CH⁶⁺ at a bond length of 0.6, lowest π state: a two-sided bound from Temple's inequality, and the terms that raise the lower bound

An electron moves around two fixed nuclei on the z axis: A, of charge 6, at z = −0.3, and B, of charge 1, at z = 0.3. Its distances are a from A and b from B. E is the lowest level with angular momentum 1 about the z axis. In atomic units, without the constant Coulomb energy between A and B,
  H = −∇²/2 + V, with V = −6/a − 1/b.
The task is to bound E from both sides, without a basis set. Proved bounds are rounded outwards at each step, starting from unrounded values. The window and the final percentages come from the printed energies, and a number after “at most” is rounded up.

The configurations are |a − b| ≤ 0.6 ≤ a + b. Let c = (a² + b² − 0.36)/(2ab), the cosine of the angle between the directions to A and B. The lowest state is unique and has no nodes beyond those that its symmetry forces, so it is χ times a function of a and b, where χ = x + iy. As ∇²χ = 0, ∇²(χf) = χΔf, where Δf = ∇²f + 2∇χ·∇f/χ. Then
  |∇a|² = 1, |∇b|² = 1, ∇a·∇b = c, Δa = 4/a, Δb = 4/b.

Let E₁ be the next level among states of this form, or the start of their continuum if there is none. On these states (H − E)(H − E₁) ≥ 0, as no level lies between. For a trial state with mean ⟨H⟩ < E₁ and variance σ² = ⟨H²⟩ − ⟨H⟩², that gives
  ⟨H⟩ − σ²/(E₁ − ⟨H⟩) ≤ E ≤ ⟨H⟩ (Temple's inequality).
E₁ may be replaced by a proved lower bound that is still above ⟨H⟩, but not by a variational estimate, which is too high. So first bound E₁ from below.

Give the nuclei shares κ₁ and κ₂ of the kinetic energy, with κ₁ + κ₂ = 1. The two parts are hydrogen-like, with levels −18/(κ₁n²) and −1/(2κ₂n²) for n ≥ 2. At the best split, these add up to −(6/n₁ + 1/n₂)²/2. By Weyl's inequality, n₁ = n₂ = 2 bounds the lowest level, and n₁ = 3, n₂ = 2 the second. This proves E₁ ≥ −3.125.

That argument ignores how much the two nuclei's lowest orbitals overlap. The Birman–Schwinger principle uses it. Let T = (k² − ∇²)/2. The eigenvalues of T⁻¹(1/a) are 1/(kn) for n ≥ 2, and the largest belongs to the Sturmian χ exp(−ka). So in the inner product ⟨f|T|g⟩,
  kT⁻¹(6/a + 1/b) ≤ 7/3 + (6Π₁ + Π₂)/6,
where Π₁ and Π₂ project on the two nuclei's Sturmians. Their overlap is O = (1 + w + w²/3) exp(−w), with w = 0.6k, so the second largest eigenvalue of 6Π₁ + Π₂ is Λ = 3.5 − √(6.25 + 6O²). At most one level lies below −k²/2 if 7/3 + Λ/6 ≤ k. Iterate, working from unrounded values and rounding k up:
  k | O | Λ | 7/3 + Λ/6
  2.5 | 0.7252 | 0.4332 | 2.4055
  2.41 | 0.7402 | 0.4117 | 2.4020
The condition holds at k = 2.41, which proves E₁ ≥ −2.91.

The better of these is E₁ ≥ −2.91. Now take ψ = χP exp(−S). For any function g,
  H(χg exp(−S)) = χ(Wg + ∇S·∇g − Δg/2) exp(−S), with W = V + ΔS/2 − |∇S|²/2.
The variance is the mean square of Hψ/ψ − ⟨H⟩, the deviation of the local energy. Each round shows how much of it lies in a few regions, but chooses its term by scanning a fixed list of 20 terms for P and 3 for S. A constant in a denominator is tried at two values, and the better is used. Terms are ranked by the lower bound that they give. The best term, one of the next four, the one with the lowest ⟨H⟩ and a few drawn at random are shortlisted and optimized more thoroughly, and the best of them is kept. A large variational calculation, which is no part of the proof, is done first to set the regions and the constants, to measure gains and to judge when to stop.
The tables below are only computed. Those of the shortlists use unrounded values, and leave out near-ties with the best. For each state that is kept, P is optimized again after S is rounded, and ⟨H⟩ and σ² are enclosed by quadrature with rigorous error bounds.

Start with S = 2.96a + 0.3b and P = 1. The local energy is
  W = −0.08/a − 0.4/b − 4.4258 − 0.888c,
so its mean and variance follow from those of its terms, which are shown rounded:
  term | mean | covariances with the terms so far
  1/a | 1.587174 | 0.8106
  1/b | 1.207446 | 0.2051, 0.2727
  c | 0.714491 | −0.1455, −0.1081, 0.06480
Then ⟨H⟩ ≈ −5.670220 and σ² ≤ 0.0156. Temple's correction is at most 0.0156/2.76 ≤ 0.00566, which proves −5.67588 ≤ E ≤ −5.67021.

Round 1. Of four regions, which may overlap, those with the most variance are:
  region | probability | share of σ² | mean deviation there
  a < 0.4 | 11% | 27% | within ±0.005
  b < 0.3 | 1% | 29% | −0.64
  c < 0.3 | 7% | 29% | 0.08
With S = αa + βb, some shortlisted terms for P have these values of ∇S·∇g − Δg/2:
  g = 1/(0.5 + b)³: 6/(b(0.5 + b)⁴) − 3β/(0.5 + b)⁴ − 3αc/(0.5 + b)⁴ − 6/(0.5 + b)⁵
  g = (a − b)²: −4(a − b)/a + 4(a − b)/b + 2(c − 1) + 2α(1 − c)(a − b) + 2β(a − b)(c − 1)
With all the parameters optimized again for each shortlisted term:
  term | its coefficient | ⟨H⟩ | σ² | lower bound
  1/(0.5 + b)³ in P | 0.0090 | −5.669425 | 0.0157 | −5.67510
  (a − b)²/(a + b) in P | 0.064 | −5.670194 | 0.00849 | −5.67327
  (a − b)² in P | 0.11 | −5.670790 | 0.00370 | −5.67213
  (a − b)³ in S | 0.066 | −5.670398 | 0.0133 | −5.67522
Keep (a − b)² in P. Rounded, S = 2.91a + 0.346b and P = 1 + 0.1(a − b)².
Then ⟨H⟩ ≈ −5.670819 and σ² ≤ 0.00367. Temple's correction is at most 0.00367/2.76 ≤ 0.00133, which proves −5.67215 ≤ E ≤ −5.67081.

Round 2. Of four regions, which may overlap, those with the most variance are:
  region | probability | share of σ² | mean deviation there
  a < 0.4 | 11% | 19% | −0.033
  a > 1.2 | 12% | 36% | 0.10
  c < 0.3 | 7% | 11% | 0.019
With S = αa + βb, some shortlisted terms for P have these values of ∇S·∇g − Δg/2:
  g = 1/(2 + a): 2/(a(2 + a)²) − α/(2 + a)² − βc/(2 + a)² − 1/(2 + a)³
  g = 1/(2 + b)²: 4/(b(2 + b)³) − 2β/(2 + b)³ − 2αc/(2 + b)³ − 3/(2 + b)⁴
  g = b(a − b)²: −2a²/b + 10a + 4b²/a − 14b − 2ac + 4bc + 2αab − 2αb² + βa² − 4βab + 3βb² + αa²c − 4αabc + 3αb²c + 2βabc − 2βb²c
  g = 1/(1 + a + b): 2/(a(1 + a + b)²) + 2/(b(1 + a + b)²) − α(1 + c)/(1 + a + b)² − β(1 + c)/(1 + a + b)² − 2(1 + c)/(1 + a + b)³
  g = a: −2/a + α + βc
With all the parameters optimized again for each shortlisted term:
  term | its coefficient | ⟨H⟩ | σ² | lower bound
  1/(2 + a) in P | −0.49 | −5.6714115 | 0.00103 | −5.671783
  (a − b)²/(a + b) in P | −0.023 | −5.6709233 | 0.00314 | −5.672062
  1/(2 + b)² in P | −0.57 | −5.6712889 | 0.00155 | −5.671851
  b(a − b)² in P | −0.029 | −5.6707598 | 0.00368 | −5.672093
  1/(1 + a + b) in P | −0.14 | −5.6715412 | 2.93×10⁻⁴ | −5.671647
  a in P | −0.24 | −5.6712276 | 0.00166 | −5.671829
Keep 1/(1 + a + b) in P. Rounded, S = 2.947a + 0.387b and P = 1 + 0.1(a − b)² − 0.145/(1 + a + b).
Then ⟨H⟩ ≈ −5.6715430 and σ² ≤ 2.91×10⁻⁴. Temple's correction is at most 2.91×10⁻⁴/2.76 ≤ 1.06×10⁻⁴, which proves −5.671650 ≤ E ≤ −5.671543.

Round 3. Of four regions, which may overlap, those with the most variance are:
  region | probability | share of σ² | mean deviation there
  a < 0.4 | 11% | 29% | −0.006
  b < 0.3 | 1% | 27% | −0.02
  c < 0.3 | 7% | 31% | 0.001
With S = αa + βb, some shortlisted terms for P have these values of ∇S·∇g − Δg/2:
  g = 1/(3 + a + b): 2/(a(3 + a + b)²) + 2/(b(3 + a + b)²) − α(1 + c)/(3 + a + b)² − β(1 + c)/(3 + a + b)² − 2(1 + c)/(3 + a + b)³
  g = ab: −2a/b − 2b/a − c + αb + βa + αac + βbc
With all the parameters optimized again for each shortlisted term:
  term | its coefficient | ⟨H⟩ | σ² | lower bound
  1/(3 + a + b) in P | −0.23 | −5.67154474 | 2.81×10⁻⁴ | −5.6716464
  ab in P | −0.0068 | −5.67154565 | 2.76×10⁻⁴ | −5.6716458
  (a − b)³ in S | −0.028 | −5.67154949 | 3.47×10⁻⁵ | −5.6715620
  a in P | −0.14 | −5.67152564 | 2.29×10⁻⁴ | −5.6716085
Keep (a − b)³ in S. Rounded, S = 2.951a + 0.382b − 0.028(a − b)³ and P = 1 + 0.108(a − b)² − 0.144/(1 + a + b).
Then ⟨H⟩ ≈ −5.67154968 and σ² ≤ 3.42×10⁻⁵. Temple's correction is at most 3.42×10⁻⁵/2.76 ≤ 1.24×10⁻⁵, which proves −5.6715621 ≤ E ≤ −5.6715496.
The last table's best bound is within the search's tolerance of the large calculation's E, so stop here.

The window is 1.3×10⁻⁵ wide, at most 2.3×10⁻⁶ of the binding energy below the continuum for this symmetry at 0. The large variational calculation gives E ≈ −5.6715552 and E₁ ≤ −2.71 (computed). So 55% of the window lies below E, and a better bound on E₁ could cut Temple's correction by at most 7%.